Choosing moments to bound the energy of quinoline in the Hubbard model

The molecule is C₉H₇N, with the SMILES c1ccc2ncccc2c1. Its 10 heavy atoms, numbered in that order, have one π orbital each, and the 11 bonds are 1–2–…–10, 1–10 and 4–9. The Hamiltonian is H = −t Σ hᵢⱼ + Σ εᵢnᵢ + U Σ nᵢ↑nᵢ↓, where hᵢⱼ = Σσ (c†ᵢσ cⱼσ + h.c.) hops along a bond. Here t = 1 and U = 1.5, so energies are in units of t. The site energy εᵢ is −0.5 on nitrogen 5, and 0 elsewhere.

E₀ is the lowest energy of this finite lattice model with 10 π electrons. Which of 11 families of constraints raise a lower bound on it most cheaply?

Bounds are rounded outwards (lower ones down, upper ones up), and in the table of candidates, shares between 1.5% and 2% are rounded down. Unless stated otherwise, gaps and percentages come from the printed numbers.

The Hückel levels are −2.363, −1.669, −1.384, −1, −0.703, 0.527, 1, 1.232, 1.593 and 2.267, so 10 free electrons close a shell below a gap of 1.230, at a total of −14.24. With the interaction, the best determinant found gives E₀ ≤ −10.4715, and a Lanczos vector of spin 0 over 63,504 determinants gives E₀ ≤ −10.8390. Their difference, 0.3675, serves as the correlation energy.

A ground state makes the matrix ⟨A†B⟩ positive semidefinite for A, B in any list of operators, and has ⟨A†(Σnᵢ − 10)⟩ = 0, so the least ⟨H⟩ under these conditions is a lower bound. The first list has 1, cᵢσ, nᵢ, nᵢ↑nᵢ↓, cᵢ↑cᵢ↓, the spins Sᵢ and their adjoints. Averaging over spin rotations leaves 335 unknown moments, and the bound is −14.1833. No state has the optimal moments found. They make atom 1 empty, single and double with probabilities p₀ = 0.000, p₁ = 1.000 and p₂ = 0.000, for which Cauchy–Schwarz limits √(⟨h₁₂⟩² + ⟨h₁,₁₀⟩²) to √(8p₁)(√p₀ + √p₂) = 0.00, yet they have √(1.206² + 1.449²) = 1.89.

At atom 4 the equations of motion are
  [c₄↑, H] = −c₃↑ − c₅↑ − c₉↑ + 1.5n₄↓c₄↑,
  [n₄↓c₄↑, H] = 1.5n₄↓c₄↑ − (n₄↓c₃↑ − S⁻₄c₃↓ + c†₃↓c₄↑c₄↓) − (n₄↓c₅↑ − S⁻₄c₅↓ + c†₅↓c₄↑c₄↓) − (n₄↓c₉↑ − S⁻₄c₉↓ + c†₉↓c₄↑c₄↓).
They suggest some of these 11 candidates, each taken together with adjoints, spin-rotated images and i ↔ j:
- Hubbard operators: nᵢ↓cᵢ↑ on the 10 atoms
- bond hops: c†ᵢσ cⱼσ′ on the 11 bonds
- bond pairs: cᵢσ cⱼσ′ on the 11 bonds
- spin-dressed electrons: Sᶻᵢcⱼ↑ + S⁻ᵢcⱼ↓ on the 11 bonds
- pair-dressed holes: c†ⱼ↓cᵢ↑cᵢ↓ on the 11 bonds
- spin twists: Sᵢ×Sⱼ on the 11 bonds
- spin-dressed Hubbard operators: Sᶻᵢ(nⱼ↓ − ½)cⱼ↑ + S⁻ᵢ(nⱼ↑ − ½)cⱼ↓ on the 11 bonds
- distant spin dressings: Sᶻᵢcₖ↑ + S⁻ᵢcₖ↓ on the 14 pairs i, k two bonds apart
- distant charge dressings: nᵢcₖ↑ on the 14 pairs i, k two bonds apart
- two-site density matrices: ρ ⪰ 0 on the 11 bonds
- three-site density matrices: ρ ⪰ 0 on the 14 connected triples

Each round tries every candidate left. The table gives the share of the remaining gap that it closes, and in brackets the moments that it adds. Of those that close at least 2% and a third of the round's largest share, the best per added moment is kept. A row ends when its family is kept, and too large means over 3500 moments. We stop after six rounds. Figures for sets whose bounds aren't printed use unrounded values.

candidate | round 1 | round 2 | round 3 | round 4 | round 5 | round 6
Hubbard operators | 93% (135)
bond hops | 80% (492) | 0% (470) | 2% (428) | 4% (364)
bond pairs | 40% (220) | 0% (198) | 0% (184) | 0% (184) | 0.3% (170) | 8% (142)
spin-dressed electrons | 0% (415) | 54% (558)
pair-dressed holes | 45% (390) | 9% (544) | 1.8% (886) | too large | too large | too large
spin twists | 0% (55) | 0% (55) | 0.1% (55) | 1% (55) | 0.1% (137) | 0.4% (123)
spin-dressed Hubbard operators | 0% (471) | 23% (558) | 21% (830) | too large | too large | too large
distant spin dressings | 0% (602) | 23% (748) | 34% (1216)
distant charge dressings | 0% (582) | 8% (728) | 12% (1234) | too large | too large | too large
two-site density matrices | 29% (33) | 0% (0) | 0.1% (0) | <0.1% (0) | 0.2% (0) | 0% (0)
three-site density matrices | 67% (1027) | 12% (952) | 6% (798) | 6% (742) | 17% (686)

round | added | moments | largest block | seconds for the kept set | E₀ ≥ | gap/correlation energy
1 | Hubbard operators | 470 | 20 | 0.2 | −11.0634 | 61%
2 | spin-dressed electrons | 1028 | 42 | 0.9 | −10.9425 | 28%
3 | distant spin dressings | 2244 | 70 | 6.4 | −10.9071 | 19%
4 | bond hops | 2608 | 70 | 11 | −10.9045 | 18%
5 | three-site density matrices | 3294 | 70 | 22 | −10.8932 | 15%
6 | bond pairs | 3436 | 70 | 23 | −10.8888 | 14%

The spin-dressed electrons work together with the Hubbard operators: they raise the bound by under 0.001 in round 1, but by 0.1209 in round 2. Once the Hubbard operators are in, the gain from bond hops falls from 2.669 to under 0.001. Leaving one family out of the final set multiplies its gap by 3.5 (Hubbard operators), 2.0 (spin-dressed electrons), 1.78 (distant spin dressings), 1.13 (bond hops), 1.31 (three-site density matrices) and 1.09 (bond pairs).

Here are some uncertified moments of the optima found, beside the trial state's. Spin correlations are left out where the energy needn't fix them yet.

moment | round 1 | round 2 | round 6 | trial state
⟨n₁⟩ | 0.997 | 0.996 | 0.997 | 0.997
⟨n₂⟩ | 0.993 | 0.992 | 0.992 | 0.993
⟨n₃⟩ | 0.998 | 1.000 | 1.000 | 1.001
⟨n₄⟩ | 0.973 | 0.976 | 0.976 | 0.976
⟨n₅⟩ | 1.129 | 1.134 | 1.135 | 1.137
⟨n₆⟩ | 0.951 | 0.949 | 0.947 | 0.945
⟨n₇⟩ | 0.994 | 0.994 | 0.995 | 0.994
⟨n₁↑n₁↓⟩ | 0.172 | 0.186 | 0.190 | 0.197
⟨n₂↑n₂↓⟩ | 0.170 | 0.184 | 0.187 | 0.195
⟨n₃↑n₃↓⟩ | 0.164 | 0.182 | 0.189 | 0.197
⟨n₄↑n₄↓⟩ | 0.175 | 0.190 | 0.194 | 0.200
⟨n₅↑n₅↓⟩ | 0.240 | 0.258 | 0.264 | 0.273
⟨n₆↑n₆↓⟩ | 0.152 | 0.164 | 0.166 | 0.173
⟨n₇↑n₇↓⟩ | 0.171 | 0.185 | 0.189 | 0.196
⟨h₁₂⟩ | 1.187 | 1.179 | 1.165 | 1.167
⟨h₁,₁₀⟩ | 1.358 | 1.383 | 1.394 | 1.409
⟨h₂₃⟩ | 1.358 | 1.382 | 1.393 | 1.408
⟨h₃₄⟩ | 1.081 | 1.084 | 1.083 | 1.078
⟨h₄₅⟩ | 1.075 | 1.075 | 1.073 | 1.068
⟨h₄₉⟩ | 1.002 | 1.016 | 1.023 | 1.036
⟨h₅₆⟩ | 1.351 | 1.371 | 1.381 | 1.395
⟨S₁·S₂⟩ | – | −0.202 | −0.188 | −0.177
⟨S₁·S₁₀⟩ | – | −0.274 | −0.269 | −0.263
⟨S₂·S₃⟩ | – | −0.274 | −0.269 | −0.262
⟨S₃·S₄⟩ | – | −0.167 | −0.157 | −0.147
⟨S₄·S₅⟩ | – | −0.163 | −0.153 | −0.143
⟨S₄·S₉⟩ | – | −0.142 | −0.129 | −0.132

With the multipliers checked in interval arithmetic, the families kept give −10.8888 ≤ E₀ ≤ −10.8390. For other values of U, here is the bracket with the first list and Hubbard operators, and the share of it that one more family closes.

U | 1 | 2 | 4 | 8 | 16
E₀ ≤ | −11.888 | −9.875 | −6.894 | −4.077 | −2.353
E₀ ≥ | −11.995 | −10.243 | −7.800 | −5.181 | −3.116
bond hops | 0% | 0% | 0% | 0% | 0%
bond pairs | 0% | 0% | 0% | 0% | 0%
spin-dressed electrons | 52% | 54% | 51% | 51% | 54%
pair-dressed holes | 10% | 9% | 7% | 5% | 2%
spin twists | 0% | 0% | 0% | 0% | 0%
spin-dressed Hubbard operators | 23% | 24% | 29% | 47% | 57%
distant spin dressings | 24% | 23% | 20% | 16% | 10%
distant charge dressings | 10% | 7% | 3% | 1% | 0.1%
two-site density matrices | 0% | 0% | 0% | 0% | 0%
three-site density matrices | 11% | 14% | 18% | 31% | 45%